Order of two Bloch levels at S in an orthorhombic lattice with space group P222₁

A particle in the infinite continuum has H = −∇² + V, with

V = 0.2 C₁ + 0.1 C₂ − 0.2 C₃ − 0.1 C₄
C₁ = cos y
C₂ = cos x
C₃ = sin y sin z
C₄ = sin x cos z

The coordinates are the phases bᵢ·r of the cell's reciprocal basis, so ∇² = ∂x² + 0.75∂y² + 1.25∂z², with energies in units of ħ²b₁²/2m. Reciprocal vectors G = (h, j, l) have integer entries, and |G|² = h² + 0.75j² + 1.25l².

At Bloch vector k = (1/2, 1/2, 0), sector A is odd under (x, y, z) → (−x, −y, z + π) and (x, −y, −z). Sector B is even under (−x, −y, z + π) and (−x, y, −z + π). Bound their lowest levels, E_A and E_B, and Δ = E_B − E_A.

Bounds are rounded outwards (lower ones down, upper ones up). Percentages, and bounds on Δ for this V, come from the printed numbers.

Term by term V ≥ −(0.2×1 + 0.1×1 + 0.2×1 + 0.1×1) = −0.6, and subdividing the cell proves V ≥ v = −0.383.

Sector A has symmetrized waves of kinetic energy 0.4375, 1.6875, 1.6875, …, of which twelve are needed.

function | kinetic energy t | mean square
f₁ = cos(x/2) sin(y/2) | 0.4375 | 1/4
f₂ = sin(x/2) sin(y/2) cos z | 1.6875 | 1/8
f₃ = cos(x/2) cos(y/2) sin z | 1.6875 | 1/8
f₄ = cos(x/2) sin(3y/2) | 1.9375 | 1/4
f₅ = cos(3x/2) sin(y/2) | 2.4375 | 1/4
f₆ = sin(x/2) sin(3y/2) cos z | 3.1875 | 1/8
f₇ = cos(x/2) cos(3y/2) sin z | 3.1875 | 1/8
f₈ = sin(3x/2) sin(y/2) cos z | 3.6875 | 1/8
f₉ = cos(3x/2) sin(3y/2) | 3.9375 | 1/4
f₁₀ = cos(x/2) sin(5y/2) | 4.9375 | 1/4
f₁₁ = sin(3x/2) sin(3y/2) cos z | 5.1875 | 1/8
f₁₂ = cos(x/2) cos(5y/2) sin z | 6.1875 | 1/8

C₁f₁ = −(1/2) f₁ + (1/2) f₄
C₂f₁ = (1/2) f₁ + (1/2) f₅
C₃f₁ = (1/2) f₃ − (1/2) f₇
C₄f₁ = (1/2) f₂ + (1/2) f₈
Vf₁ = −0.05 f₁ − 0.05 f₂ − 0.1 f₃ + 0.1 f₄ + 0.05 f₅ + 0.1 f₇ − 0.05 f₈
C₁f₄ = (1/2) f₁ + (1/2) f₁₀
C₂f₄ = (1/2) f₄ + (1/2) f₉
C₃f₄ = (1/2) f₃ − (1/2) f₁₂
C₄f₄ = (1/2) f₆ + (1/2) f₁₁
Vf₄ = 0.1 f₁ − 0.1 f₃ + 0.05 f₄ − 0.05 f₆ + 0.05 f₉ + 0.1 f₁₀ − 0.05 f₁₁ + 0.1 f₁₂

So f₁ has energy θ = 0.4375 − 0.05 = 0.3875, and squared couplings (after normalization) w₂ = 0.05²/2 = 0.00125, w₃ = 0.1²/2 = 0.005, w₄ = 0.1² = 0.01, w₅ = 0.05² = 0.0025, w₇ = 0.1²/2 = 0.005 and w₈ = 0.05²/2 = 0.00125. Orthogonal to f₁ and f₄, H ≥ t + v ≥ 1.6875 − 0.383 = 1.3045. So E = 0.3712 is a lower bound if the Schur complement of H − E on f₁ and f₄ is nonnegative. Each other function lowers that by at most the product of its couplings over t + v − E, which leaves 1/4 × [[a, b], [b, c]], with
a = 0.0163 − 0.00625/0.9333 − 0.0025/1.6833 − 0.005/2.4333 − 0.00125/2.9333 ≥ 0.00563
c = 1.6163 − 0.005/0.9333 − 0.00125/2.4333 − 0.0025/3.1833 − 0.01/4.1833 − 0.00125/4.4333 − 0.005/5.4333 ≥ 1.60605
|b| = |0.1 − 0.005/0.9333| ≤ 0.09465
As a > 0 and ac ≥ b², E_A ≥ 0.3712. From above, f₁ + u f₄ has energy (0.3875 + 0.2 u + 1.9875 u²)/(1 + u²), and u = −0.062 gives E_A ≤ 0.3813.

Sector B starts at t = 0.4375, 1.6875, 1.6875, …, of which twelve are needed.

function | t | mean square
g₁ = cos(x/2) cos(y/2) | 0.4375 | 1/4
g₂ = cos(x/2) sin(y/2) sin z | 1.6875 | 1/8
g₃ = sin(x/2) cos(y/2) cos z | 1.6875 | 1/8
g₄ = cos(x/2) cos(3y/2) | 1.9375 | 1/4
g₅ = cos(3x/2) cos(y/2) | 2.4375 | 1/4
g₆ = cos(x/2) sin(3y/2) sin z | 3.1875 | 1/8
g₇ = sin(x/2) cos(3y/2) cos z | 3.1875 | 1/8
g₈ = sin(3x/2) cos(y/2) cos z | 3.6875 | 1/8
g₉ = cos(3x/2) cos(3y/2) | 3.9375 | 1/4
g₁₀ = cos(x/2) cos(5y/2) | 4.9375 | 1/4
g₁₁ = sin(3x/2) cos(3y/2) cos z | 5.1875 | 1/8
g₁₂ = cos(x/2) sin(5y/2) sin z | 6.1875 | 1/8

C₁g₁ = (1/2) g₁ + (1/2) g₄
C₂g₁ = (1/2) g₁ + (1/2) g₅
C₃g₁ = (1/2) g₂ + (1/2) g₆
C₄g₁ = (1/2) g₃ + (1/2) g₈
Vg₁ = 0.15 g₁ − 0.1 g₂ − 0.05 g₃ + 0.1 g₄ + 0.05 g₅ − 0.1 g₆ − 0.05 g₈
C₁g₄ = (1/2) g₁ + (1/2) g₁₀
C₂g₄ = (1/2) g₄ + (1/2) g₉
C₃g₄ = −(1/2) g₂ + (1/2) g₁₂
C₄g₄ = (1/2) g₇ + (1/2) g₁₁
Vg₄ = 0.1 g₁ + 0.1 g₂ + 0.05 g₄ − 0.05 g₇ + 0.05 g₉ + 0.1 g₁₀ − 0.05 g₁₁ − 0.1 g₁₂

Here θ = 0.4375 + 0.15 = 0.5875, and w₂ = 0.1²/2 = 0.005, w₃ = 0.05²/2 = 0.00125, w₄ = 0.1² = 0.01, w₅ = 0.05² = 0.0025, w₆ = 0.1²/2 = 0.005 and w₈ = 0.05²/2 = 0.00125. Keeping g₁ and g₄, with E = 0.5665 below 1.6875 − 0.383:
a = 0.021 − 0.00625/0.738 − 0.0025/1.488 − 0.005/2.238 − 0.00125/2.738 ≥ 0.00816
c = 1.421 − 0.005/0.738 − 0.00125/2.238 − 0.0025/2.988 − 0.01/3.988 − 0.00125/4.238 − 0.005/5.238 ≥ 1.40907
|b| = |0.1 + 0.005/0.738| ≤ 0.10678
As a > 0 and ac ≥ b², E_B ≥ 0.5665. From above, g₁ + u g₄ has energy (0.5875 + 0.2 u + 1.9875 u²)/(1 + u²), and u = −0.071 gives E_B ≤ 0.5804.

So far 0.1852 ≤ Δ ≤ 0.2092, which already puts A lower. Now let P project on a sector's n functions of least kinetic energy, listed above or not. Ritz's upper bound ignores the rest. Schur's lower bound keeps the couplings to them, but lowers V to −0.383 among them. Aronszajn's lowers W = V + 0.383 ≥ 0 to WP(PWP)⁻¹PW, and also bounds the second level, which Temple's inequality needs.

sector | n | Ritz (upper) | Schur | Aronszajn | Temple | (upper − best lower)/splitting | time
A | 1 | 0.388 | 0.368 | 0.369 | 0.360 | 9.6% | 5 ms
A | 3 | 0.383 | 0.370 | 0.371 | 0.366 | 6.1% | 5 ms
A | 7 | 0.37390 | 0.37347 | 0.37347 | 0.37277 | 0.22% | 5 ms
A | 17 | 0.3735097 | 0.3735066 | 0.3735067 | 0.3734924 | 0.0015% | 5 ms
B | 1 | 0.588 | 0.564 | 0.565 | 0.552 | 12% | 5 ms
B | 3 | 0.582 | 0.566 | 0.567 | 0.562 | 7.6% | 3 ms
B | 7 | 0.57112 | 0.57064 | 0.57064 | 0.56982 | 0.24% | 5 ms
B | 17 | 0.5707148 | 0.5707103 | 0.5707103 | 0.5706882 | 0.0023% | 5 ms
B | 38 | 0.57071061 | 0.57071059 | 0.57071059 | 0.57071050 | 1.0×10⁻⁵% | 7 ms

Hence 0.19720089 ≤ Δ ≤ 0.19720391, and A is lower. Among all the levels at this k (uncertified), E_A is band 2 and E_B is band 4.

First-order perturbation theory gives Δ = 0.2. Second order gives 0.3875 − 0.00625/1.25 − 0.01/1.5 − 0.0025/2 − 0.005/2.75 − 0.00125/3.25 ≈ 0.37238 for A, which is provably too low, by about 0.57% of |Δ|. For B it gives 0.5875 − 0.00625/1.25 − 0.01/1.5 − 0.0025/2 − 0.005/2.75 − 0.00125/3.25 ≈ 0.57238, which is provably too high, by about 0.85% of |Δ|.

With λV in place of V, second order predicts Δ ≈ 0.2 λ.

λ | predicted | certified Δ
−1 | −0.200 | [−0.198, −0.197]
0.25 | 0.0500 | [0.0499, 0.0500]
0.5 | 0.100 | [0.0996, 0.0997]
1 | 0.200 | [0.197, 0.198]
2 | 0.400 | [0.377, 0.378]
4 | 0.800 | [0.630, 0.631]